Rydberg blockade on a 21-site patch of the square lattice, at detuning Δ = 1.5

21 atoms sit on a square grid of spacing 1 (dots are empty):
  .  1  2  3  .
  4  5  6  7  8
  9 10 11 12 13
 14 15 16 17 18
  . 19 20 21  .
A radius of 2.1 blockades 82 pairs. No such pair may be doubly excited. In units of half the Rabi frequency, H = −Σ σˣᵢ − Δk on the allowed configurations, where k counts excited atoms and Δ = 1.5. Bound the lowest energy E₀.

Bounds, including those on Hψ/ψ, ⟨k⟩ and the cliques' levels, are rounded outwards (lower ones down, upper ones up). Widths come from the printed bounds.

Keeping the blockade only inside the cliques {1,2,5}, {3,6,7,8,12}, {4,9,10,14}, {11,15,16,17,20}, {13,18}, {19,21} enlarges the space, which can only lower the energy. Each clique is then a superatom whose drive grows as √size, with lowest level −(1.5 + √(2.25 + 4×5))/2 > −3.109, −(1.5 + √(2.25 + 4×4))/2 > −2.887, −(1.5 + √(2.25 + 4×3))/2 > −2.638 and −(1.5 + √(2.25 + 4×2))/2 > −2.351, so E₀ ≥ −2×3.109 − 2.887 − 2.638 − 2×2.351 = −16.445.

Off-diagonal elements are ≤ 0, so E₀ ≥ min Hψ/ψ for any ψ > 0 (Barta). The N(k) configurations with k excitations leave at most F(k) atoms free to be excited. Take ψ = 0.7ᵏ. Then Hψ/ψ (last column) is lowest for an excited set that leaves the most free:
k | N | such a set | its free atoms | F | −k/0.7 − 1.5k − 0.7F ≥
0 | 1 | {} | {1…21} | 21 | −14.7
1 | 21 | {1} | {7,8,9,11…21} | 14 | −12.73
2 | 128 | {1,9} | {7,8,12,13,16…21} | 10 | −12.86
3 | 268 | {1,9,19} | {7,8,12,13,17,18} | 6 | −12.99
4 | 167 | {1,7,9,18} | {19,20} | 2 | −13.12
5 | 14 | {1,7,9,18,19} | {} | 0 | −14.65
So this ψ gives E₀ ≥ −14.70. From above, ψ = 0.75ᵏ weights the rows by N×0.5625ᵏ ≈ 1, 11.8, 40.5, 47.7, 16.7, 0.788. The unrounded weights give ⟨k⟩ ≥ 2.588, so E₀ ≤ −(1.5 + 2/0.75)⟨k⟩ ≤ −10.78.

Now let ψ be any function of k. Barta gives E₀ ≥ −13.11 if every ratio r(k) = ψ(k+1)/ψ(k) has F(k)r(k) ≤ 13.11 − 1.5k − k/r(k−1). Rounding each down:
  r(0) = 13.11/21 → 0.6242
  r(1) = (13.11 − 1.5 − 1/0.6242)/14 → 0.7148
  r(2) = (13.11 − 3 − 2/0.7148)/10 → 0.7312
  r(3) = (13.11 − 4.5 − 3/0.7312)/6 → 0.7511
  r(4) = (13.11 − 6 − 4/0.7511)/2 → 0.8922
and finally 13.11 − 7.5 − 5/0.8922 ≈ 0.0059 ≥ 0. This is a tridiagonal eigenproblem with squared off-diagonals (k+1)F(k) = 21, 28, 30, 24, 10. Rayleigh's upper bound replaces F(k) by its mean (k+1)N(k+1)/N(k), giving 21, 2²×128/21 ≈ 24.4, 3²×268/128 ≈ 18.8, 4²×167/268 ≈ 9.97, 5²×14/167 ≈ 2.10.

Or each excited atom brings its own factor:
atoms | neighbours | factor | true occupation ≈
1, 3, 4, 8, 14, 18, 19, 21 | 1: {2…6,10} | 0.81 | 0.19
2, 9, 13, 20 | 2: {1,3,5,6,7,11} | 0.81 | 0.22
5, 7, 15, 17 | 5: {1,2,4,6,7,9,10,11,15} | 0.65 | 0.10
6, 10, 12, 16 | 6: {1…5,7,8,10,11,12,16} | 0.25 | 0.02
11 | 11: {2,5,6,7,9,10,12,13,15,16,17,20} | 0.65 | 0.04
Of the 599 configurations, none is worse than the first of these three:
  {2,4,12,15} excited, none free: −6 − 2/0.81 − 1/0.25 − 1/0.65 ≥ −14.008
  {2,8,9,17,19} excited, none free: −7.5 − 4/0.81 − 1/0.65 ≥ −13.977
  {2,4,8,17,19} excited, none free: −7.5 − 4/0.81 − 1/0.65 ≥ −13.977
So E₀ ≥ −14.008, against −14.70 with one factor.

Barta's and Rayleigh's bounds, each optimized separately, with parameters counted after symmetry and widths relative to the 3.8159 that driving provably gains below −7.5:
  ψ(k), from the two tridiagonal eigenvalues (5 parameters): [−13.1092, −10.8968], 58%
  a factor per excited atom (5 parameters): [−13.9771, −11.0769], 76%
  × a function of k (9 parameters): [−12.6407, −11.1394], 39%
  × a factor per free atom (14 parameters): [−11.7417, −11.2815], 12%
  × pair factors at distance 2 in the blockade graph (27 parameters): [−11.5754, −11.2963], 7.3%
  eigenvector (all 599 configurations): [−11.3160, −11.3159]

Eigenvectors also give E₀ ≥ −10.6234 at Δ = 1.25 and −12.079 at 1.75. By concavity in Δ, the ground state's ⟨k⟩ lies between 4(11.3159 − 10.6234) = 2.77 and 4(12.079 − 11.3159) = 3.0524.